Spectral gap of wires joined as a tetrahedron

The wires are AD of length 1; AB, AC, BC, BD, CD of length 2. The Hamiltonian is −d²/dx², with ψ continuous and outgoing slopes that add up to zero at each vertex, so λ₁ = 0. Bound the gap λ₂. Does an extra wire raise it or lower it?

Bounds are rounded outwards (lower ones down, upper ones up). Percentages and ratios come from the printed bounds.

No single cut disconnects the graph, so rearrangement compares it with a ring of the same length 11: λ₂ ≥ 4π²/121 ≥ 0.326.

From above, take ψ linear on each wire, with A = 0, B = −1, C = 1, D = 0.

wire | ℓ | ∫ψ′² | ∫ψ | ∫ψ²
AB | 2 | 1/2 | −1 | 2/3
AC | 2 | 1/2 | 1 | 2/3
AD | 1 | 0 | 0 | 0
BC | 2 | 2 | 0 | 2/3
BD | 2 | 1/2 | −1 | 2/3
CD | 2 | 1/2 | 1 | 2/3
all | 11 | 4 | 0 | 10/3

Its mean is zero, so λ₂ ≤ 4/(10/3) = 6/5 ≤ 1.200.

On all such functions, ∫ψ′² − 1.17∫ψ² has the diagonal (0.05, −0.84, −0.84, 0.05) and the off-diagonals −1.195 for ℓ = 1 and −0.89 for ℓ = 2. Of its pivots 0.050, −16.7, 0.100, 0.885, one is negative, so these functions' gap exceeds 1.17. The rest of a general ψ vanishes at the vertices, adds its energy without a cross term, and costs at least π²/4. By Cauchy–Schwarz, 1/λ₂ ≤ 1/1.17 + 4/π², so λ₂ ≥ 0.7936. Dividing the wires into equal elements, the same two arguments give:

length | nodes | lower | upper | width/upper | time
1 | 9 | 0.894 | 0.984 | 9.1% | 2 ms
1/2 | 20 | 0.908 | 0.931 | 2.5% | 2 ms
1/4 | 42 | 0.9116 | 0.9170 | 0.59% | 3 ms
1/8 | 86 | 0.9123 | 0.9138 | 0.16% | 5 ms

On a wire of length ℓ, a solution of energy k² is fixed by its end values, which allows an exact count. The number of levels below k² is Σ⌊kℓ/π⌋ plus the number of negative Gaussian pivots of the vertex matrix with diagonal Σ cot kℓ and off-diagonals −1/sin kℓ.

Here every kℓ is below π, so only the pivots count.

k | pivots, A to D | count
0.95531 | 4.0×10⁻⁵, −28332, 7.9×10⁻⁵, 1.04 | 1
0.95532 | −2.0×10⁻⁵, 55442, −4.1×10⁻⁵, 1.04 | 2

The count alone gives 0.912617 ≤ λ₂ ≤ 0.912637, and its lower bound is 2.8 times the first one.

An extra wire adds both a connection and some length. The same count is repeated for three of the six pairs of vertices, starting where the trial ψ differs most.

added | ℓ | trial ψ at its vertices | new λ₂ ≥ | new λ₂ ≤ | change of midpoint
BC | 1 | −1, 1 | 1.0396 | 1.0397 | +14%
BC | 3 | −1, 1 | 0.75388 | 0.75389 | −17%
BC | 8 | −1, 1 | 0.20863 | 0.20864 | −77%
AC | 1 | 0, 1 | 0.90230 | 0.90231 | −1.1%
AC | 3 | 0, 1 | 0.70479 | 0.70480 | −23%
AC | 8 | 0, 1 | 0.20795 | 0.20796 | −77%
CD | 1 | 1, 0 | 0.90230 | 0.90231 | −1.1%
CD | 3 | 1, 0 | 0.70479 | 0.70480 | −23%
CD | 8 | 1, 0 | 0.20795 | 0.20796 | −77%

Among these, the largest rise is 14%, for BC of length 1, and the largest fall is 77%, for AC of length 8 or CD of length 8.